CH₃ torsion in 2-fluoroanisole: the A–E splitting

The CH₃ group of 2-fluoroanisole (SMILES COc1ccccc1F), with the dihedral C(also bonded to C and F)–C–O–C near 175°, turns about its C–O bond. In cm⁻¹, on 2π-periodic functions,

H = −5.28 d²/dφ² + V, V = 1285(1 − cos 3φ)/2 − 286(1 − cos 6φ)/2.

V was fitted to MP2/def2-TZVP energies along a relaxed scan, and F = 5.28 comes from the reduced moment of inertia; the rounded numbers define H.

H mixes the waves exp(imφ) only within a class of m modulo 3. Let E_A and E_E be the lowest levels for m ≡ 0 and m ≡ 1, and bound δ = E_E − E_A. All claims are about this model, not about experiment.

Bounds, including derived ones, are rounded outwards (lower ones down, upper ones up). Widths, ratios and the difference of two Ritz values come from the printed numbers.

With c = cos 3φ, V = 356.5 − 642.5c + 286c² ≥ 0. The positive function exp(bc) has local energy Hψ/ψ = V + 47.52(bc − b²(1 − c²)). At b = 1.2 that is 288.0712 − 585.476c + 354.4288c², least at c = 0.826, so by Barta's inequality both levels are at least 46.2.

In plane waves the diagonal is 5.28m² + 499.5, and m is coupled to m ± 3 by −321.25 and to m ± 6 by 71.5. For E_E keep the 5 waves m = −5, −2, 1, 4, 7, whose diagonal entries are 631.5, 520.62, 504.78, 583.98, 758.22. The lowest eigenvector of this block is about (0.244, 0.575, 0.658, 0.404, 0.119), and gives E_E ≤ 66.8.

Since V ≥ 0 and E_E ≤ 66.8, on the omitted waves H − E_E is at least the diagonal matrix 5.28m² − 66.8, which is 271.12 at m = −8, 461.2 at m = 10, 572.08 at m = −11 and 825.52 at m = 13, and larger beyond. Eliminating them (a Schur complement) therefore takes at most Σₘ H_am H_mb/(5.28m² − 66.8) from the block, as a matrix in a and b. The corners lose 321.25²/271.12 + 71.5²/572.08 = 389.59 at m = −5 and 321.25²/461.2 + 71.5²/825.52 = 229.96 at m = 7; the off-diagonal entries beside them lose −84.7 and −49.8, and the diagonal loses 18.9 at m = −2 and 11.1 at m = 4. With 46.3 subtracted from its diagonal, the lowered block has the positive pivots 195.6, 169.5, 107.0, 35.19, 4.1. So E_E ≥ 46.3.

Keeping more waves of least |m| in each class gives:

waves | E_A | E_E | δ | width/final δ | time
1 | ≤ 499.5 | ≤ 504.8 | no bound | – | <1 ms
3 | [−698, 101] | [−3403, 105] | [−3504, 803] | 2.0×10⁸ | 6 ms
5 | [59.96, 65.59] | [46.3, 66.8] | [−20, 7] | 1300000 | 10 ms
7 | [64.185, 64.245] | [64.183, 64.242] | [−0.07, 0.06] | 6200 | 30 ms
9 | [64.196, 64.218] | [64.194, 64.221] | [−0.024, 0.025] | 2300 | 40 ms
11 | [64.20297, 64.20319] | [64.20283, 64.20361] | [−0.0004, 0.0007] | 52 | 50 ms
13 | [64.2030337, 64.2030420] | [64.2030554, 64.2030608] | [1.3×10⁻⁵, 2.8×10⁻⁵] | 0.71 | 70 ms
15 | [64.20303494, 64.20303535] | [64.20305598, 64.20305684] | [2.06×10⁻⁵, 2.19×10⁻⁵] | 0.062 | 100 ms
17 | [64.20303500883, 64.20303500899] | [64.2030561177, 64.2030561202] | [2.11087×10⁻⁵, 2.11114×10⁻⁵] | 0.00013 | 100 ms
19 | [64.20303500882, 64.20303500895] | [64.20305611812, 64.20305611831] | [2.110917×10⁻⁵, 2.110949×10⁻⁵] | 1.5×10⁻⁵ | 200 ms

With 1 wave the omitted floor, 47.52 at |m| = 3, is not above the rounded upper bound 499.5, so E_A has no Schur bound. Barta's bound misses E_A by 18, or 850000 times δ, and the Schur bound overtakes it with 5 waves. The two levels' brackets separate with 13 waves. The difference of two Ritz values is no bound: with 11 waves it is 0.00042. For 2-fluoroanisole the splitting is 632.83 to 632.85 kHz, 4.00×10⁻⁶ of the free rotor's value 5.28 cm⁻¹.

Changing one thing at a time:

change | waves | E_A | δ | lower end/2.110917×10⁻⁵
CD₃ (F = 2.68) | 25 | [43.042, 43.043] | [1.575×10⁻⁸, 1.576×10⁻⁸] | 0.000746
CT₃ (F = 1.81) | 29 | [34.183, 34.184] | [7.339×10⁻¹¹, 7.340×10⁻¹¹] | 3.48×10⁻⁶
cos 6φ term dropped | 19 | [120.50, 120.51] | [2.38920×10⁻⁶, 2.38926×10⁻⁶] | 0.113
coefficient 1285 lowered to 1100 | 17 | [49.636, 49.637] | [9.679×10⁻⁵, 9.680×10⁻⁵] | 4.59
coefficient 1285 raised to 1500 | 19 | [78.896, 78.897] | [4.056×10⁻⁶, 4.057×10⁻⁶] | 0.192

Without the term in cos 6φ H is Mathieu's operator with q = 1285/47.52 ≈ 27.0412. The deep-well formula 285.12·√(2/π)·q^(3/4)·exp(−4√q) gives 2.497×10⁻⁶, which is 1.05 times the certified 2.38920×10⁻⁶.

Gaps and ratios use the printed bounds unless stated. Intermediate decimals and uncertified values are each rounded from full precision. The final splitting is the row with 19 waves.